When does a star of 3 + 5 relativistic bosons with masses 1 and 4 collapse?

In the 3D continuum, H = Σ √(pᵢ² + mᵢ²) − GΣ mᵢmⱼ/rᵢⱼ, with ħ = c = 1. The bosons are 3 of mass 1 (A) and 5 of mass 4 (B). Bound G*, the coupling beyond which H has no lower bound.

Final and intermediate bounds are rounded outwards (lower ones down, upper ones up), with each t rounded up. Gaps come from the printed bounds.

1. Sharing out the pairs. By Kato's inequality, √(p² + m²) ≥ |p| ≥ 2/(πr) about any point. Split each pair's attraction between its two ends, and call a particle's total its load. Then H ≥ 0 if G times every load is at most 2/π. In units of G, the strengths total 3 for AA, 160 for BB and 60 for AB.
Split evenly, each A carries (3 + 0.5·60)/3 = 11 and B carries (160 + 0.5·60)/5 = 38. So G* ≥ 2/(π·38) ≥ 0.01675.
If A takes all of AB, each A carries (3 + 60)/3 = 21 and B carries (160)/5 = 32. So G* ≥ 2/(π·32) ≥ 0.01989.

2. A collapsing state. √(p² + m²) ≤ |p| + m, and e^(−ar) has ⟨|p|⟩ = 8a/(3π). Clouds from e^(−ar) and e^(−br) have ⟨1/r₁₂⟩ = ab(a² + 3ab + b²)/(a + b)³, which is 5a/8 at a = b. Put A in a state so wide that only its rest mass counts and B in e^(−λr). The kinetic energy is at most the rest mass plus 40λ/(3π). The attraction is Gλ times 160·5·1/8 = 100. If that wins, ⟨H⟩ → −∞ as λ grows, so G* ≤ 40/(3π·100) ≤ 0.04245.

Result: 0.01989 ≤ G* ≤ 0.04245. Relative to the upper bound, 0.04245, the gaps are 60.5% (even split) and 53.1% (tuned split).

Below collapse, use √(p² + m²) ≥ t|p| + m√(1 − t²) with t ≥ πG·load/2, so that t|p| cancels each load. From above, ⟨√(p² + m²)⟩ ≤ √(⟨p²⟩ + m²). At G = 0.01, t = 0.330, 0.503 puts the lowest energy above 3·√(1 − 0.330²) + 20·√(1 − 0.503²) ≥ 20.117. Step 2's state at λ = 0.82 puts it below 3 + 5·√(0.82² + 4²) − 0.01·0.82·100 ≤ 22.596, against the rest mass 23.

Second case. The bosons are 3 of mass 1 (A) and 5 of mass 6 (B).

1. Sharing out the pairs. In units of G, the strengths total 3 for AA, 360 for BB and 90 for AB.
Split evenly, each A carries (3 + 0.5·90)/3 = 16 and B carries (360 + 0.5·90)/5 = 81. So G* ≥ 2/(π·81) ≥ 0.00785.
If A takes all of AB, each A carries (3 + 90)/3 = 31 and B carries (360)/5 = 72. So G* ≥ 2/(π·72) ≥ 0.00884.

2. A collapsing state. Put A in a state so wide that only its rest mass counts and B in e^(−λr). The kinetic energy is at most the rest mass plus 40λ/(3π). The attraction is Gλ times 360·5·1/8 = 225. If that wins, ⟨H⟩ → −∞ as λ grows, so G* ≤ 40/(3π·225) ≤ 0.01887.

Result: 0.00884 ≤ G* ≤ 0.01887. Relative to the upper bound, 0.01887, the gaps are 58.4% (even split) and 53.2% (tuned split).

At G = 0.006, t = 0.293, 0.679 puts the lowest energy above 3·√(1 − 0.293²) + 30·√(1 − 0.679²) ≥ 24.89. Step 2's state at λ = 1.7 puts it below 3 + 5·√(1.7² + 6²) − 0.006·1.7·225 ≤ 31.89, against the rest mass 33.

Third case. The bosons are 3 of mass 3 (A) and 5 of mass 10 (B).

1. Sharing out the pairs. In units of G, the strengths total 27 for AA, 1000 for BB and 450 for AB.
Split evenly, each A carries (27 + 0.5·450)/3 = 84 and B carries (1000 + 0.5·450)/5 = 245. So G* ≥ 2/(π·245) ≥ 0.002598.
If A takes all of AB, each A carries (27 + 450)/3 = 159 and B carries (1000)/5 = 200. So G* ≥ 2/(π·200) ≥ 0.003183.

2. A collapsing state. Put A in e^(−λr) and B in e^(−4λr). The kinetic energy is at most the rest mass plus 184λ/(3π). The attraction is Gλ times 27·5·1/8 + 1000·5·4/8 + 450·4·(1² + 3·4 + 4²)/5³ ≥ 2934.4. If that wins, ⟨H⟩ → −∞ as λ grows, so G* ≤ 184/(3π·2934.4) ≤ 0.006654.

Result: 0.003183 ≤ G* ≤ 0.006654. Relative to the upper bound, 0.006654, the gaps are 61.0% (even split) and 52.2% (tuned split).

At G = 0.002, t = 0.500, 0.629 puts the lowest energy above 9·√(1 − 0.500²) + 50·√(1 − 0.629²) ≥ 46.66. Step 2's state at λ = 0.67 puts it below 3·√(0.67² + 3²) + 5·√(2.68² + 10²) − 0.002·0.67·2934.4 ≤ 57.06, against the rest mass 59.